A particle in a polyomino of 18 squares

· · · A B · ·
· C D E F G H
I J K L M N O
P Q · R · · ·

A to R are unit squares. Bound the lowest eigenvalue λ of the continuum −∇² in the lettered region, with ψ = 0 on its walls. How much does λ rise when one square is removed?

Bounds, including those on each rise, are rounded outwards (lower ones down, upper ones up). Gaps and rises come from the printed bounds.

Enlarging the region lowers λ, so the enclosing 7×4 box gives λ ≥ π²(1/49 + 1/16) ≥ 0.8182. Rounding it into a disc of the same area 18 also lowers it (Faber–Krahn), so λ ≥ 2.4048²π/18 ≥ 1.009. Along a wall-to-wall chord of length ℓ, the kinetic energy is at least π²/ℓ² per unit probability. Summed over the axis-parallel chords through a point, 1/ℓ² is 1/49 + 1/16 = 65/784 in L; 1/36 + 1/16 = 13/144 in E; 1/49 + 1/9 = 58/441 in J and M; 1/36 + 1/9 = 5/36 in C and F; 1/49 + 1/4 = 53/196 in I, K, N and O; 1/36 + 1/4 = 5/18 in D, G and H; and no less in A, B, P, Q and R. So λ ≥ 65π²/784 ≥ 0.8182.

The inscribed 6×2 rectangle CDEFGHJKLMNO gives λ ≤ 5π²/18 ≤ 2.742. A better trial state mixes the normalized ground states of four rectangles, each extended by zero: u₁ on CDEFGHJKLMNO (6×2, level 2.742), u₂ on ABEFLM (2×3, level 3.565), u₃ on IJPQ (2×2, level 4.935) and u₄ on AELR (1×4, level 10.49). Where they overlap, (∫uᵢuⱼ, ∫∇uᵢ·∇uⱼ) is (0.580, 0.796) for u₁u₂; (0.0219, −0.144) for u₁u₃; (0.423, 0.378) for u₁u₄; (0.534, 1.65) for u₂u₄. These are rounded to the safe side, and ψ = 10u₁ + 5u₂ + u₃ + u₄ has ∫ψ² ≥ 199.238 and ∫|∇ψ|² ≤ 479.53, so λ ≤ 2.407.

Hersch's method gives each shared edge its own number p, and adds p∫ψ² over that edge to the energy on one side and −p∫ψ² on the other, which changes nothing in total. Each square then separates into intervals with these Robin coefficients at their ends (∞ at walls), and λ is at least the lowest square's level. The table gives each interval's two coefficients and its ground state, with rounded constants and coordinates measured within the square, and adds up the exact levels, each rounded down.

square | x ends: ground state | y ends: ground state | level ≥
A | (∞, 0): sin(πx/2) | (−1.2, ∞): sinh(0.790(1−y)) | 2.467 − 0.625 = 1.842
B | (0, ∞): cos(πx/2) | (−1.2, ∞): sinh(0.790(1−y)) | 2.467 − 0.625 = 1.842
C | (∞, −0.8): sin(0.759x) | (−0.5, ∞): sin(1.17(1−y)) | 0.576 + 1.358 = 1.934
D | (0.8, −0.8): exp(0.8x) | (0, ∞): cos(πy/2) | −0.640 + 2.467 = 1.827
E | (0.8, 0.1): cos(0.863x − 0.75) | (0.2, 1.2): cos(1.04y − 0.19) | 0.744 + 1.090 = 1.834
F | (−0.1, 1.1): cos(0.812x + 0.12) | (0.3, 1.2): cos(1.10y − 0.27) | 0.659 + 1.203 = 1.862
G | (−1.1, 1.2): sinh(1.09(1−x) + 1.5) | (0.3, ∞): sin(1.74(1−y)) | −1.184 + 3.032 = 1.848
H | (−1.2, ∞): sinh(0.790(1−x)) | (0, ∞): cos(πy/2) | −0.625 + 2.467 = 1.842
I | (∞, −1.4): sinh(1.14x) | (0.5, ∞): sin(1.84(1−y)) | −1.301 + 3.373 = 2.072
J | (1.4, −0.4): sin(0.573x + 0.39) | (1.5, 0.5): cos(1.25y − 0.87) | 0.328 + 1.572 = 1.900
K | (0.4, −0.6): cosh(0.686x + 0.67) | (∞, 0): sin(πy/2) | −0.471 + 2.467 = 1.996
L | (0.6, 0.3): cos(0.905x − 0.59) | (2.8, −0.2): sin(1.03y + 0.35) | 0.819 + 1.054 = 1.873
M | (−0.3, 0.5): sin(0.216(1−x) + 0.41) | (∞, −0.3): sin(1.35y) | 0.046 + 1.829 = 1.875
N | (−0.5, 1.2): sin(0.285(1−x) + 0.23) | (∞, −0.3): sin(1.35y) | 0.080 + 1.829 = 1.909
O | (−1.2, ∞): sinh(0.790(1−x)) | (∞, 0): sin(πy/2) | −0.625 + 2.467 = 1.842
P | (∞, −0.8): sin(0.759x) | (∞, −0.5): sin(1.17y) | 0.576 + 1.358 = 1.934
Q | (0.8, ∞): sin(1.96(1−x)) | (∞, −1.5): sinh(1.29y) | 3.836 − 1.659 = 2.177
R | (∞, ∞): sin(πx) | (∞, −2.8): sinh(2.78y) | 9.869 − 7.720 = 2.149

Hence λ ≥ 1.827, set by D. Subdividing tightens this. Each row below uses the optimal p on its grid for the lower bound, and Rayleigh–Ritz with piecewise biquadratic functions for the upper one. Graded parts grow as 1:3:5:… from both ends.

parts per side | numbers p | functions | lower | upper | gap/upper | time
1 | 24 | 49 | 1.871 | 2.073 | 9.7% | 9 ms
2 equal | 120 | 241 | 1.939 | 2.050 | 5.4% | 30 ms
4 equal | 528 | 1057 | 1.988 | 2.041 | 2.6% | 60 ms
8 equal | 2208 | 4417 | 2.013 | 2.037 | 1.2% | 0.2 s
8 graded | 2208 | 4417 | 2.023 | 2.035 | 0.59% | 0.2 s
16 graded | 9024 | 18049 | 2.0310 | 2.0344 | 0.17% | 0.8 s

The certificate's 1.827 closes 80% of the gap between Faber–Krahn's 1.009 and the upper bound 2.0344.

Removing a square can only raise λ. The same method encloses the new level, here for seven of the squares, favouring the well-occupied ones, beside the (uncertified) probability that each held before. Rises are measured from [2.0310, 2.0344].

removed | probability | lower | upper | rise
B | 3.1% | 2.415 | 2.423 | 18% to 20%
E | 23% | 3.398 | 3.403 | 67% to 68%
F | 21% | 3.016 | 3.027 | 48% to 50%
K | 5.7% | 2.399 | 2.405 | 17% to 19%
L, which cuts off R | 15% | 3.148 | 3.158 | 54% to 56%
M | 11% | 2.911 | 2.924 | 43% to 44%
N | 3.7% | 2.280 | 2.289 | 12% to 13%